A two-dimensional donor near a hard hyperbolic hollow

Let r₁ and r₂ be the distances from z = −2 and z = 2 on the axis. An electron is kept to r₁ − r₂ > 3.2, with ψ = 0 on the boundary and H = −½∇² − 1/r₂, in effective atomic units. Enclose E, the lowest level that is odd in y, in the continuum (y, z) plane.

Bounds are rounded outwards (lower ones down, upper ones up), as are the least and greatest ratios before they are added. Gaps come from the printed numbers.

Removing the wall gives E ≥ −2/9.

With ξ, η = (r₁ ± r₂)/4 and ψ = y f(ξ)g(η), 2r₁r₂(H − ε)ψ/ψ = α(ξ) + β(η), where
  αf = (1 − ξ²)f″ − 3ξf′ − (8εξ² + 4ξ)f,
  βg = (η² − 1)g″ + 3ηg′ + (8εη² − 4η)g.
For positive f and g that vanish at the wall, min α + min β ≥ 0 proves E ≥ ε, and max α + max β ≤ 0 proves E ≤ ε, since (H − ε)ψ/ψ then has one sign (Barta). Write ε = −p²/8. Put t = (ξ − 1)/(ξ + 1) in f and η = 1 − 0.2t in g, with derivatives in t from now on. The form f = e^(−pξ)(ξ + 1)^σ u(t), with σ = 2/p − 1.5, keeps α bounded. When a quotient's numerator and denominator are expanded in t^j(1 − t)^(n − j), it is a weighted mean of the ratios of their coefficients.

At p = 0.406:
  41209αu = −(41209t − 82418t² + 41209t³)u″ − (61813.5 + 133031.584t − 261768.5t²)u′ − (319630.461276 + 554313.5t)u,
  u = 1 + 7t + 8t² + 2t³,
  α = (−752324.961276 − 5371307.816932t − 6280065.034208t² − 1353990.426552t³ − 32524t⁴)/[41209(1 + 7t + 8t² + 2t³)],
  with ratios −752324.961276/41209 ≈ −18.256, −8380607.662036/453299 ≈ −18.488, −26907938.25266/1442315 ≈ −18.656, −33037343.790868/1771987 ≈ −18.644, −13790212.238968/741762 ≈ −18.591.
  βg = −(10t − t²)g″ − (15 − 3t)g′ − (4.164836 − 0.8659344t + 0.00659344t²)g, and a finite β needs g″(1) = −(4/3)g′(1),
  g = (1 − t)(65 − 34t + 5t²) = 65 − 99t + 39t² − 5t³,
  β = (1214.28566 − 564.10984t + 24.3054768t² + 4.55384896t³ − 0.0329672t⁴)/(65 − 34t + 5t²),
  with ratios 1214.28566/65 ≈ 18.681, 4293.0328/226 ≈ 18.996, 5617.6899168/293 ≈ 19.173, 3217.97792256/168 ≈ 19.155, 679.00217856/36 ≈ 18.861.
Since −18.66 + 18.68 > 0, E ≥ −0.020605.

At p = 0.401:
  321602αu = −(321602t − 643204t² + 321602t³)u″ − (482403 + 1084140.392t − 2082393t²)u′ − (2530202.370798 + 4472403t)u,
  u = 2 + 15t + 19t² + 4t³,
  α = (−12296449.741596 − 93712137.44197t − 114186861.941162t² − 25759197.187192t³ − 619344t⁴)/[321602(2 + 15t + 19t² + 4t³)],
  with ratios −12296449.741596/643204 ≈ −19.117, −142897936.408354/7396846 ≈ −19.319, −469101972.716648/24441752 ≈ −19.193, −584455132.36181/30552190 ≈ −19.130, −246573990.31192/12864080 ≈ −19.168.
  βg = −(10t − t²)g″ − (15 − 3t)g′ − (4.160801 − 0.8643204t + 0.00643204t²)g,
  g = (1 − t)(11 − 6t + t²) = 11 − 17t + 7t² − t³,
  β = (209.231189 − 111.5276696t + 5.58252416t² + 0.90291264t³ − 0.00643204t⁴)/(11 − 6t + t²),
  with ratios 209.231189/11 ≈ 19.021, 725.3970864/38 ≈ 19.089, 926.38664936/49 ≈ 18.906, 514.40970816/28 ≈ 18.372, 104.18252416/6 ≈ 17.364.
Since −19.11 + 19.09 < 0, E ≤ −0.020100.

Polynomials fitted to flatten α and β do better, and are checked exactly. Numerical solutions guide the fits and each ε. The ranges are taken at ε ≈ E, and gaps are relative to the free level's binding 2/9.
degree | range of α | range of β | lower | upper | relative gap | seconds
2 | 0.35 | 9.5 | −0.0230 | −0.0137 | 0.042 | 0.1
3 | 0.0037 | 0.35 | −0.02053 | −0.02018 | 0.0016 | 0.1
4 | 7.7e-7 | 0.0071 | −0.0203203 | −0.0203135 | 3.1e-5 | 0.1
6 | 3.0e-10 | 3.8e-7 | −0.02031651215 | −0.02031651177 | 1.7e-9 | 0.1
α and β approach the separation constants −18.92 and 18.92 (uncertified).

Scaling the wall and both foci together:
nucleus's z | lower | upper
1.4 | −0.01926 | −0.01925
1.8 | −0.01995 | −0.01994
2 | −0.02032 | −0.02031
2.8 | −0.02201 | −0.02200